Weighted clusters for the spin-1 bilinear-biquadratic model on a five-coordinated tetragonal net, J = (−0.8, −0.6, −1), b = 2

Spins 1 sit on an infinite five-coordinated tetragonal net. Its 3D cell has four sites (A1 to A4), and A4(0,0,−2) is A4 shifted by (0,0,−2) cells. Each cell's ten bonds form three symmetry classes:
class 1, J₁ = −0.8: A1–A3, A1–A4(0,0,−2), A2–A3(0,0,−2), A2–A4 (making chains)
class 2, J₂ = −0.6: A1–A2, A3–A4 (making dimers)
class 3, J₃ = −1: A1–A2(0,−1,0), A1–A2(0,−1,−1), A3–A4(−1,0,0), A3–A4(−1,0,1) (making chains)
H = Σ J [Sᵢ·Sⱼ + b (Sᵢ·Sⱼ)²] counts each bond once, with b = 2 and ħ = 1. Bound the ground-state energy per site, e.

Bounds are rounded outwards (lower ones down, upper ones up), and a tiny safety margin can shift even round values. Gaps and percentages come from the printed numbers.

Let c₁, c₂, c₃ be the means of ⟨S·S⟩ over each class and q₁, q₂, q₃ those of ⟨(S·S)²⟩ over each class. Then e = −0.8 c₁ − 0.3 c₂ − c₃ − 1.6 q₁ − 0.6 q₂ − 2q₃. One bond has S·S = −2, −1, 1 at total spin 0, 1, 2, with levels −4.8, −0.8, −2.4 in class 1; −3.6, −0.6, −1.8 in class 2; −6, −1, −3 in class 3. Term by term, e ≥ −4.8 − (1/2) × 3.6 − 6 = −12.6000.

Any state bounds e from above. These repeat a unit along the given cell vectors, perhaps with commuting or disjoint gates on top, so that interval arithmetic can evaluate them on the infinite lattice.
optimized unit | repeated by | e ≤
four unentangled spins | (1,0,0) (0,1,0) (0,0,1) | −8.4 + 10⁻⁶
two 10-site clusters | (1,1,−1) (1,0,1) (1,−1,−2) | −8.5601
two 10-site clusters joined by six 3-site and one 2-site gate | (1,1,−1) (1,0,1) (1,−1,−2) | −8.6319

For Anderson's cluster bound, spread one cell's total couplings, −3.2 for c₁, −1.2 for c₂, −4 for c₃, −6.4 for q₁, −2.4 for q₂ and −8 for q₃, over the matching terms in a cluster, to make an operator W. Averaged over its symmetry copies, ⟨W⟩ = 4e in the ground state, so e ≥ λ/4 for its lowest eigenvalue λ. The weights can be tuned, and other terms added with weights that cancel over equivalent places, since neither changes that average. These are four of 28 clusters tried with tuned weights, each the best trade-off of bound and simplicity in its size range, except III, picked as a weaker contrast:
I, A1 with its five neighbours: A1, A2, A2(0,−1,0), A2(0,−1,−1), A3, A4(0,0,−2)
II, A1 with its five neighbours and two further sites: A1, A2, A2(0,−1,0), A2(0,−1,−1), A3, A4(0,0,−2), A1(0,0,1), A1(0,0,−1)
III, a square with four of its twelve neighbours: A1, A2, A4, A3, A2(0,−1,0), A4(−1,0,0), A1(0,1,1), A3(1,0,−1)
IV, a class-2 bond with its eight neighbours: A1, A2, A3, A4, A3(0,0,−2), A4(0,0,−2), A1(0,1,0), A2(0,−1,0), A1(0,1,1), A2(0,−1,−1)

The table has certified lower bounds on e, with the number of free weights in brackets. The gap is from a row's best bound to the best trial state's energy, relative to 3.0319, that state's depth below the infinite-temperature energy −5.6.
cluster | sites | bonds by class | equal weights | tuned weights | added pair terms | added four-site terms | gap | seconds
I | 6 | 2+1+2 | −9.2584 | none free | none free | none free | 21% | <0.1
II | 8 | 2+1+4 | −9.6480 | −9.1511 (2) | −9.1252 (4) | none free | 16% | 0.8
III | 8 | 2+2+4 | −9.6640 | none free | −9.5880 (2) | −9.5863 (3) | 31% | 0.6
IV | 10 | 4+3+4 | −9.2093 | −9.0760 (2) | none free | not run | 15% | 7
On IV, tuned weights close 23% of the gap from −9.2093 and added pair terms none. The 6 sites of I beat the 8 of III by 0.3279.

Number the sites of IV from 1 to 10. Each row's terms share its weight evenly.
for | terms | equal weight | mean in a ground state of that W | tuned weight
c₁ | 1–3, 1–6, 2–4, 2–5 | −3.2 | −0.341 | −3.2
c₂ | 1–2 | −0.4 | −0.061 | −2.1
c₂ | 3–4, 5–6 | −0.8 | −0.731 | 0.9
c₃ | 1–8, 1–10, 2–7, 2–9 | −4 | −0.614 | −4
q₁ | 1–3, 1–6, 2–4, 2–5 | −6.4 | 2.256 | −6.4
q₂ | 1–2 | −0.8 | 1.826 | −3.3
q₂ | 3–4, 5–6 | −1.6 | 2.679 | 0.9
q₃ | 1–8, 1–10, 2–7, 2–9 | −8 | 2.600 | −8
Equal weights let q₂ be 1.826 on 1–2 but 2.679 on the equivalent 3–4. Tuning gives these two terms the weights −3.3 and 0.45, and both means become 2.050 in a mixture of the tuned W's lowest states. For total Sᶻ = 0, 1, 2, 3, 4, W's lowest levels are −36.3041, −36.0569, −36.0569, −35.3374, −35.2983, and no other sector goes below the least of them. With these rounded weights, interval Cholesky factorization proves W ≥ −36.3041, so e ≥ −9.0761. The table's −9.0760 comes from a separate certificate, with the weights tuned to seven decimals.

The best lower bound is the table's entry for IV with tuned weights, whose certificate isn't printed. So −9.0760 ≤ e ≤ −8.6319, which is 0.2319 to 0.6760 below the unentangled state's −8.4. Diagonalizing 12 sites with periods (1,0,1) (1,0,−2) (0,1,2) gives an uncertified −8.9498.
uncertified mean | optimum of cluster IV | best trial state | difference × coefficient in e
c₁ | −0.3490 | −0.1528 | −0.1570
c₂ | −0.2015 | −0.0159 | −0.0557
c₃ | −0.4704 | −0.3277 | −0.1427
q₁ | 2.3358 | 2.0918 | 0.3904
q₂ | 2.0502 | 1.9439 | 0.0638
q₃ | 2.4594 | 2.2868 | 0.3452
The last column adds up to 0.4440, which differs from cluster IV's gap of 0.4441 owing to rounding.

Retuning cluster II, without added terms, at other values of b gives these bounds, beside some of its uncertified means:
b | e ≥ | q₁ | q₂ | q₃
0.5 | −3.1501 | 1.00 | 1.00 | 1.00
1 | −4.2001 | 1.79 | 1.79 | 1.79
1.5 | −6.6536 | 2.39 | 2.27 | 2.38
2.5 | −11.6628 | 2.40 | 2.23 | 2.44
3 | −14.1810 | 2.40 | 2.22 | 2.45
4 | −19.2264 | 2.40 | 2.20 | 2.47
Used as a trial state at another b, the original ground state has energy e + (−0.8 q₁ − 0.3 q₂ − q₃)(b − 2), which can't be below that row's bound. Since e ≤ −8.6319, b = 4 gives 0.8 q₁ + 0.3 q₂ + q₃ ≤ (−19.2264 + 8.6319)/(−2) ≤ 5.298 and b = 1 gives 0.8 q₁ + 0.3 q₂ + q₃ ≥ (−4.2001 + 8.6319)/1 ≥ 4.431.